Building the Kantorovich potential of three electrons on 7 sites of a triangular lattice

A finite lattice model has three electrons, at most one per site. Along two unit vectors at 60°, the sites are A (0,0), B (1,0), C (2,0), D (0,1), E (1,1), F (2,1), G (0,2):

  A B C
   D E F
    G

The Coulomb pair energy 36/r is rounded to w = 36, 21, 18, 14 at squared distances r² = 1, 3, 4, 7. The mean occupations are ρ = A 0.2, B 0.6, C 0.4, D 0.5, E 0.8, F 0.2, G 0.3. A plan is a mixture of configurations (lists of occupied sites) with these means, and V is the least mean repulsion of any plan. No quantum state with these occupations has less.

The pair energies are
   B  C  D  E  F  G
A 36 18 36 21 14 18
B    36 36 36 21 21
C       21 36 36 18
D          36 18 36
E             36 36
F                21

Given any potential u on the sites, call a configuration's repulsion minus its sum of u its net energy. If c is the lowest of the 35 net energies, averaging gives V ≥ c + Σ u_i ρ_i. Start from the Hartree potential Σ_{j≠i} w_ij ρ_j, rounded: u = A 72, B 79, C 77, D 80, E 76, F 74, G 74. The lowest is ACG, with c = 54 − 72 − 77 − 74 = −169, so V ≥ −169 + 230.4 = 61.4.

If every lowest configuration has at most k electrons in a set S, but ρ(S) > k, raising u on S by δ gains δ(ρ(S) − k), until a fuller configuration ties. Each step scans many sets for an S with a large gain. It lists the configurations that are lowest, then one that ties with them soonest and its present net energy.
1. S = E has ρ = 0.8 but gets none from ACG. AEF has 1 there, at 71 − 72 − 76 − 74 = −151, so δ = 18. Now u = (72, 79, 77, 80, 94, 74, 74), c = −169, V ≥ 75.8.
2. S = BDE has ρ = 1.9 but gets at most 1 from ACG, AEF. BDF has 2 there, at 75 − 79 − 80 − 74 = −158, so δ = 11. Now u = (72, 90, 77, 91, 105, 74, 74), c = −180, V ≥ 85.7.
3. S = BEG has ρ = 1.7 but gets 1 from AEF, BDF, CDE, DEF. BDE has 2 there, at 108 − 90 − 91 − 105 = −178, so δ = 2. Now u = (72, 92, 77, 91, 107, 74, 76), c = −182, V ≥ 87.1.
4. S = ABC has ρ = 1.2 but gets at most 1 from AEF, BDE, BDF, BEG, CDE, DEF. ACE has 2 there, at 75 − 72 − 77 − 107 = −181, so δ = 1. Now u = (73, 93, 78, 91, 107, 74, 76), c = −183, V ≥ 87.3.

The lowest configurations can now be mixed into ρ, and such a plan attains the bound:
probability | configuration | repulsion | sum of u
0.3 | BEG | 36 + 21 + 36 = 93 | 276
0.2 | ACE | 18 + 21 + 36 = 75 | 258
0.2 | BDF | 36 + 21 + 18 = 75 | 258
0.2 | CDE | 21 + 36 + 36 = 93 | 276
0.1 | BDE | 36 + 36 + 36 = 108 | 291
Hence V = 0.3·93 + 0.2·75 + 0.2·75 + 0.2·93 + 0.1·108 = 87.3, which is 28.1 below the mean field, Σ_{i<j} w_ij ρ_i ρ_j = 115.4. Relative to that 28.1, the gap was 92% initially, 41% after step 1, 5.7% after step 2 and 0.71% after step 3.